Beyond T2 with three-electron density matrices: cis-difluorodiazene (FNNF) with its F1–N1–N2–F2 dihedral at 60°, (6e, 5o)

The model geometry is planar C2v, with these bond lengths in Å: N1–F1, N2–F2 1.36; N1–N2 1.21. Angle: F1–N1–N2 115°. Dihedral: F1–N1–N2–F2 0°. From there the two halves turn rigidly about N1–N2, until the dihedral F1–N1–N2–F2 is 60°. H is the Coulomb Hamiltonian of 6 electrons in the 5 natural orbitals of a ¹A CASSCF/def2-SVP solution, with 13 inner orbitals (7 a, 6 b) kept full. This finite model is defined by its integrals in double precision, and its lower bounds say nothing about the continuum.

Orbitals (C2 labels; main atomic weights):
1 (b): mixed; N 2s 55%, N 2p 43%
2 (a): σ(N1–N2); N 2p 88%
3 (b): π(N1–N2); N 2p 95%
4 (a): π*(N1–N2); N 2p 93%
5 (b): σ*(N1–N2); N 2p 56%, N 2s 36%

The determinant Φ with occupations |22200⟩ lies at −307.2497 hartree. E is H's lowest singlet eigenvalue, in millihartree (mEh) from there, and −E will be called the correlation energy. How much of the gap that the two-electron conditions leave do the four three-electron conditions close, and which of them matter?

Energy bounds are rounded outwards (lower ones down, upper ones up). The gaps and percentages that follow come from the printed numbers, and are rounded up where marked ≤.

⟨H⟩ is linear in the one- and two-electron density matrices (the moments), so its minimum under conditions that every state obeys is a lower bound, here certified in interval arithmetic. The minimizing moments are called the optimum. With annihilators a, occupations n = a†a and their total N, ⟨B†B⟩ ≥ 0 for any linear combination B of monomials aa (D), a†a† (Q) or a†a (G). For aaa (T1) or a†aa (T2), the three-electron terms cancel in ⟨B†B + BB†⟩ ≥ 0. The moments are spin-invariant, and obey the sum rules ⟨X(N − 6)⟩ = ⟨XS_z⟩ = 0 for X = 1 or a†a.

Full CI (28 ¹A functions) gives a state Ψ with the leading weights |22200⟩ 0.932, |22020⟩ 0.048, |21111⟩ 0.011, |20202⟩ 0.0045, |02220⟩ 0.0035, |20022⟩ 0.00066. Ψ proves E ≤ −91.5595 and is numerically exact, so a lower bound's gap to that is its own slack. With two-electron moments alone:
conditions | E ≥ | gap | gap over −E | seconds
DQG | −94.52 | 2.9605 | 3.2% | 0.05
DQG+T1 | −92.764 | 1.2045 | 1.3% | 0.07
DQG+T1+T2 | −91.6159 | 0.0564 | 0.062% | 0.2

T1 and T2 each ask only that a sum of two squares be positive. With three-electron moments as further unknowns, each square can be held positive alone: ⟨B†B⟩ ≥ 0 for B of type aaa (D3) and a†a†a† (Q3), which add up to T1, and a†aa (E3) and a†a†a (F3), which add up to T2. The sum rules, now also with X = a†a†aa, tie the 20 electron triples to the 15 pairs. The unknowns grow from 106 to 557, and the new conditions are matrices of these sizes, by spatial symmetry.
operators | a | b
D3, Q3, spin 1/2 | 20 | 20
D3, Q3, spin 3/2 | 6 | 4
E3, F3, spin 1/2 | 62 | 63
E3, F3, spin 3/2 | 26 | 24

Each line below adds some of them to DQG+T1+T2. An eigenvalue is the least value of a condition's mean square over B with coefficients of norm 1, and the last column has those below −10⁻⁵ of the conditions left out, at the optimum found. That optimum is uncertified. Its three-electron moments do not enter ⟨H⟩ and need not be unique, so one violated inequality can sometimes be mended at no cost, even where the whole condition cannot.
added | E ≥ | gap over −E | share of the DQG+T1+T2 gap closed | seconds | eigenvalues
D3 and Q3 | −91.5968 | 0.041% | 34% | 0.4 | E3 −0.00085, F3 −0.0010
E3 | −91.5614 | 0.0021% | 97% | 0.7 | Q3 −0.00002, F3 −0.00003
F3 | −91.5596 | ≤ 0.00011% | 99.8% | 0.6 | –
E3 and F3 | −91.5596 | ≤ 0.00011% | 99.8% | 0.7 | –
all four | −91.5596 | ≤ 0.00011% | 99.8% | 0.7 | –

With D3 and Q3, the optimum violates F3, for example on orbitals 2 [σ(N1–N2)], 3 [π(N1–N2)], 4 [π*(N1–N2)] and 5 [σ*(N1–N2)]. Take B₁ = a†₄↑a†₅↓a₂↓, B₂ = a†₄↑a†₅↑a₂↑ and B₃ = a†₃↓a†₄↑a₄↓.
rounded mean of | Ψ | optimum
B₁†B₁ = n₂↓(1−n₄↑)(1−n₅↓) = n₂↓ − n₂↓n₄↑ − n₂↓n₅↓ + n₂↓n₄↑n₅↓ | 0.93550 | 0.93525
B₂†B₂ = n₂↑(1−n₄↑)(1−n₅↑) | 0.93312 | 0.93287
B₃†B₃ = (1−n₃↓)(1−n₄↑)n₄↓ | 0.00493 | 0.00487
B₁†B₂ = −(1−n₄↑)a†₂↓a†₅↑a₅↓a₂↑ | 0.00216 | 0.00206
B₁†B₃ = (1−n₄↑)a†₂↓a†₃↓a₅↓a₄↓ | −0.03452 | −0.03462
B₂†B₃ = (1−n₄↑)a†₂↑a†₃↓a₅↑a₄↓ | −0.05832 | −0.05862
For B = B₁ + 2B₂ + 30B₃, the last column gives ⟨B†B⟩ = 0.93525 + 4×0.93287 + 900×0.00487 + 4×0.00206 − 60×0.03462 − 120×0.05862 = −0.05363, against 0.04402 in Ψ. T2 lets this pass, because the optimum's ⟨BB†⟩ is about 4.2, which makes up for it. Imposing this 3×3 block alone gives E ≥ −91.5850, closing 32% of the gap of that rung.

The optima can be compared with Ψ. In this selection, n with no arrow counts both spins, and S is an orbital's spin.
rounded mean of | Ψ | all four | DQG+T1+T2 | DQG
n₁ | 1.993 | 1.993 | 1.993 | 1.992
n₂ | 1.978 | 1.978 | 1.978 | 1.977
n₃ | 1.891 | 1.891 | 1.891 | 1.883
n₄ | 0.116 | 0.116 | 0.116 | 0.124
n₅ | 0.022 | 0.022 | 0.022 | 0.024
a†₄↑a†₄↓a₃↓a₃↑ | −0.213 | −0.213 | −0.213 | −0.224
a†₅↑a†₅↓a₂↓a₂↑ | −0.071 | −0.071 | −0.071 | −0.080
a†₄↑a†₄↓a₁↓a₁↑ | −0.057 | −0.057 | −0.057 | −0.058
S₃·S₄ | −0.006 | −0.006 | −0.006 | −0.005
S₂·S₃ | −0.004 | −0.004 | −0.005 | −0.004

So −91.5596 ≤ E ≤ −91.5595. The three-electron conditions close the gap to 0.0001 mEh, for 3.5 times the run time.